A particle in a convex pentagon

The vertices are A(0, 0), B(2, 0), C(3, 2), D(1, 2) and E(0, 1). Bound the lowest eigenvalue λ of the continuum −∇² with hard walls.

Bounds are rounded outwards (lower ones down, upper ones up), and mean energies are rounded up. Gaps and errors come from the printed bounds.

Each side has a linear function d that vanishes on it, and a point's distance from it is d/|∇d|.

side | function | length | value at (1, 1) | length/distance
AB | d₁ = y | 2 | 1 | 2
BC | d₂ = y + 4 − 2x | √5 | 3 | 5/3
CD | d₃ = 2 − y | 2 | 1 | 2
DE | d₄ = x + 1 − y | √2 | 1 | 2
EA | d₅ = x | 1 | 1 | 1

The area is S = 4.5, the perimeter P = 8.6503, and the last column adds up to Q = 8.66667. As d₁ + d₂ + 2d₄ = 6, the inradius is R ≤ 6/(1 + √5 + 2√2) ≤ 0.9894. With j = 2.4048255… the first zero of J₀, the classical inequalities for convex regions give:

name | inequality | bound
Hersch | λ ≥ (π/2R)² | 2.520
Makai | λ ≥ (πP/4S)² | 2.279
Faber–Krahn | λ ≥ πj²/S | 4.037
Pólya–Szegő | λ ≤ j²Q/2S | 5.569
Pólya | λ ≤ (πP/2S)² | 9.118

Next, |∇ψ|² = (1/10)(∂xψ + 3∂yψ)² + (1/10)(3∂xψ − ∂yψ)². The longest chords in these directions are (2/3)×(1, 3) (between D and (1/3, 0)) and (5/7)×(3, −1) (between E and (15/7, 2/7)). On a chord t×v, the squared derivative along v costs at least π²/t², so λ ≥ π²(9/40 + 49/250) ≥ 4.155.

Barta's bound is the infimum of −∇²φ/φ for a positive φ. With φ = d₁^0.6 d₂^0.7 d₃^0.8 d₄^0.3 d₅^0.8 that ratio is

0.24/d₁² + 1.05/d₂² + 0.16/d₃² + 0.42/d₄² + 0.16/d₅² − 0.84/(d₁d₂) + 0.96/(d₁d₃) + 0.36/(d₁d₄) + 1.12/(d₂d₃) + 1.26/(d₂d₄) + 2.24/(d₂d₅) − 0.48/(d₃d₄) − 0.48/(d₄d₅).

Exact Bernstein coefficients on 16 triangles show it to be at least 2.69. At (1.1, 1.1), where d = (1.1, 2.9, 0.9, 1, 1.1), it is 2.703. This bound is below Faber–Krahn's.

Crouzeix–Raviart elements prove λ₂ ≥ 9.57, so Temple's bound is mean − variance/(9.57 − mean). The trial states are d₁d₂d₃d₄d₅ times a polynomial. The mean energy and variance below belong to the polynomial that is best for Temple, and Rayleigh's upper bound has its own.

degree | terms | mean | variance | Temple | Rayleigh | gap/Rayleigh | time
0 | 1 | 5.382 | 14.25 | 1.979 | 5.382 | 63% | 7 ms
1 | 3 | 4.854 | 5.9612 | 3.589 | 4.819 | 26% | 8 ms
2 | 6 | 4.902 | 4.20 | 4.002 | 4.679 | 14% | 10 ms
4 | 15 | 5.0123 | 3.393 | 4.267 | 4.645 | 8.1% | 20 ms
6 | 28 | 4.9813 | 2.83 | 4.364 | 4.639 | 5.9% | 30 ms
8 | 45 | 4.9487 | 2.4343 | 4.421 | 4.6361 | 4.6% | 40 ms

Lehmann–Goerisch with 496 quintic finite-element functions gives 4.634635 ≤ λ ≤ 4.634644. Measured from the latter, Temple's error at degree 8 is about 150 times Rayleigh's. At E, with 135.0°, ψ grows as r^1.33, but these polynomials as r².